Delsarte–Yudin bounds for 105 axes on ℝP¹⁴ with the Yukawa repulsion exp(−2.5r)/r

N = 105 undirected axes in ℝ¹⁵ act as classical particles. Two at an angle θ have the distance r = sin θ. The energy E sums exp(−2.5r)/r over all 5460 pairs, and E₀ is its minimum.

Bounds are rounded outwards (lower ones down, upper ones up). Gaps come from the printed bounds.

Write exp(−2.5r)/r as f(t), with t = cos²θ. The zonal polynomials of ℝP¹⁴ are P₁ = (15t − 1)/14, P₂ = (323t² − 102t + 3)/224, P₃ = (3059t³ − 1995t² + 285t − 5)/1344, P₄ = (3105t⁴ − 3220t³ + 966t² − 84t + 1)/768, … By the addition theorem, each structure factor S_k = 1 + (2/105) Σ_pairs P_k(t) is a sum of squares. For h = Σ c_k P_k,
E = 5512.5 c₀ − 52.5 h(1) + Σ_pairs (f − h) + 52.5 Σ_(k≥1) c_k S_k,
so E₀ ≥ 5512.5 c₀ − 52.5 h(1) if h ≤ f and c₁, c₂, … ≥ 0.

Where should h touch f? The uniform moments are ⟨t^j⟩ = 1/15, 1/85, … If S₁ to S_m vanished, a particle's 104 partners would have Σ t^j = 105⟨t^j⟩ − 1 = 6, 4/17, … up to j = m. Rule m, the Gauss or Radau quadrature for these sums, puts w partners at each root t of a polynomial. As f's derivatives are nonnegative, its Hermite interpolant there is an h ≤ f. Each has c_k ≥ 0, and proves E₀ ≥ 52.5 Σ w f. The last column is the rule's own 1 + Σ w P_(m+1)(t), which no real configuration can make negative. All entries are calculated from the unrounded t and w.
m | polynomial | t (w) | f(t) | lower bound | S_(m+1)
1 | 52t − 3 | 0.058 (104) | 0.09098 | 496.75 | 0.16
At m = 2 the rule needs w = −49 at t = 0. Rule 1 has S₃ = 1.4, S₄ = 0.84, S₅ = 1.1, S₆ = 0.99, S₇ = 1.0, and nothing negative up to k = 12, so by duality those degrees add nothing.

The tangent at t = 0.05 is, to 6 decimals,
h = 0.089721 + 0.162286(t − 0.05)
= 0.081607 + 0.162286t
= 0.092426 + 0.151467 P₁.
Here f − h = (t − 0.05)² f⁽²⁾(ξ)/2 ≥ 0, h(1) = 0.243893 and E₀ ≥ 496.6.

The best of 508 numerical descents has, numerically, 105 inequivalent sites, with t from 1×10⁻⁷ to 0.148. Its verified energy gives 496.75 ≤ E₀ ≤ 497.89. Random positions average 516.30, so the correlation energy (the amount that the upper bound saves) is 18.41. Relative to the correlation energy, the gap is 6.2% at degree 1.

Of the remaining gap of 1.14, Σ (f − h) supplies 99.5% (all shares are uncertified, and from unrounded values). Here the trial's pairs are assigned to the relaxed optimum's nearest shell in t:
r | partners, relaxed | partners, trial | share of gap
0.971 | 104 | 104 | 99.5%
The S_k supply 0.5%. Forbidding P_k at degree 1 adds the last column to the relative gap. A 0 means zero within the solvers' tolerance.
k | c_k | relaxed S_k | trial S_k | share of gap | loss
1 | 0.154 | 0 | 0.00070 | 0.5% | 264%

No slack term can exceed the gap, so a ground state has every r ≥ 0.32 (by interval bounds on the last f − h; the trial's least is 0.923) and S₁ ≤ 1.14/(52.5c₁) ≤ 0.15.